Young-diagram inequalities for the SU(4) dimer–plaquette chain

For each n ∈ ℤ, the sites aₙ, bₙ, cₙ and dₙ have four states (colours), P swaps two sites, and

H = Σₙ [2 [P(aₙ, bₙ) + P(aₙ, cₙ) + P(bₙ, dₙ) + P(cₙ, dₙ)] + P(bₙ, cₙ) + 3 P(dₙ, aₙ₊₁)].

Bound the ground-state energy per cell, e, in exact rationals.

Bounds and percentage ranges are rounded outwards (lower ends down, upper ends up). The gap and percentages come from the printed bounds.

Averaged over n, let x = ⟨P(aₙ, bₙ) + P(aₙ, cₙ) + P(bₙ, dₙ) + P(cₙ, dₙ)⟩/4, y = ⟨P(bₙ, cₙ)⟩ and z = ⟨P(dₙ, aₙ₊₁)⟩, so that e = 8x + y + 3z. A block here is two groups of sites, with one coupling inside each and one between them. The sum P(A) of all swaps in a group equals Σ(column − row) over the boxes of its Young diagram, which has at most four rows and is written by row lengths. The swaps across are P(A; B) = P(A ∪ B) − P(A) − P(B), and α⊗β → γ gives the diagrams of A, B and A ∪ B. A block's lowest level, averaged over its images under the lattice's symmetries, is a linear inequality on the means, and a linear program combines these.

Single bonds give x ≥ −1, y ≥ −1 and z ≥ −1, so e ≥ −8 − 1 − 3 = −12. Such blocks of three, four, five or six gain nothing in x, y and z alone.

Bring in the uncoupled p = ⟨P(bₙ, aₙ₊₁) + P(cₙ, aₙ₊₁) + P(dₙ, bₙ₊₁) + P(dₙ, cₙ₊₁)⟩/4, which must cancel in the end:
- 3P(b₁, c₁, a₂; d₁) − P(b₁, c₁, a₂) is least for [111]⊗[1] → [1111], at 3(−6 + 3) − (−3) = −6, tied with [21]⊗[1] → [211] and [3]⊗[1] → [31], so 6x − y + 3z − 2p ≥ −6.
- P(b₁, c₁, b₂, c₂; d₁, a₂) is least for [211]⊗[2] → [2211], at −5 + 2 − 1 = −4, tied with [22]⊗[11] → [2211], [22]⊗[2] → [222] and [31]⊗[11] → [3111], so x + p ≥ −1.
Then e = (6x − y + 3z − 2p) + 2(x + p) + 2y ≥ −6 − 2 − 2 = −10. An optimal point is x = −6/7, y = −1, z = −5/7, p = −1/7.

All two-group blocks of up to six among seven consecutive sites (ordered a₁, b₁, c₁, d₁, a₂, …), with 11 unknowns, give e ≥ −157/16 = −9.8125 from 6 inequalities, a separate certificate that is not printed. The uncoupled p was picked with hindsight, by trying subsets of the means in this program's certificate.

From above, take products of antisymmetrized blocks. A swap is −1 inside one, and between blocks its mean is the chance of equal colours. Periods of 1, 2 and 3 cells were searched.
- Single sites, repeated every cell: give colour 1 to a₁, colour 2 to b₁, colour 3 to c₁ and colour 4 to d₁. Then x = 0, y = 0 and z = 0, so e ≤ 0.
- Pairs, repeated every cell: antisymmetrize a₁b₁ in colours {1, 2} and c₁d₁ in colours {3, 4}. Then x = (−2×1 + 2×0)/4 = −1/2, y = 0 and z = 0, so e ≤ −4.
- Up to four sites, repeated every cell: antisymmetrize a₁b₁c₁d₁ in a singlet. Then x = −1, y = −1 and z = 1/4, so e ≤ −33/4 = −8.25.

Numerically, weighted clusters of 8 sites certify e ≥ −9.521 (0.8 s for the best cluster tried), and a matrix-product state of bond dimension 32 certifies e ≤ −9.169 (3 s). The gap between the rational bounds −157/16 (from all two-group blocks) and −33/4 is 1.56, about 13% of the best upper bound's depth below the infinite-temperature energy of 3. By the numerical bounds, the rational lower bound's own error is 18 to 42% of that gap.

The matrix-product state has x = −0.8844, y = −0.9999, z = −0.3647 and p = 0.2543 (uncertified). Its excess over −10, which includes its own error, is the sum of each inequality's slack times its multiplier:

inequality | slack | multiplier | product
6x − y + 3z − 2p ≥ −6 | 0.0908 | 1 | 0.0908
x + p ≥ −1 | 0.3699 | 2 | 0.7398
y ≥ −1 | 0.0001 | 2 | 0.0002

These products, from the rounded means, add up to 0.8308.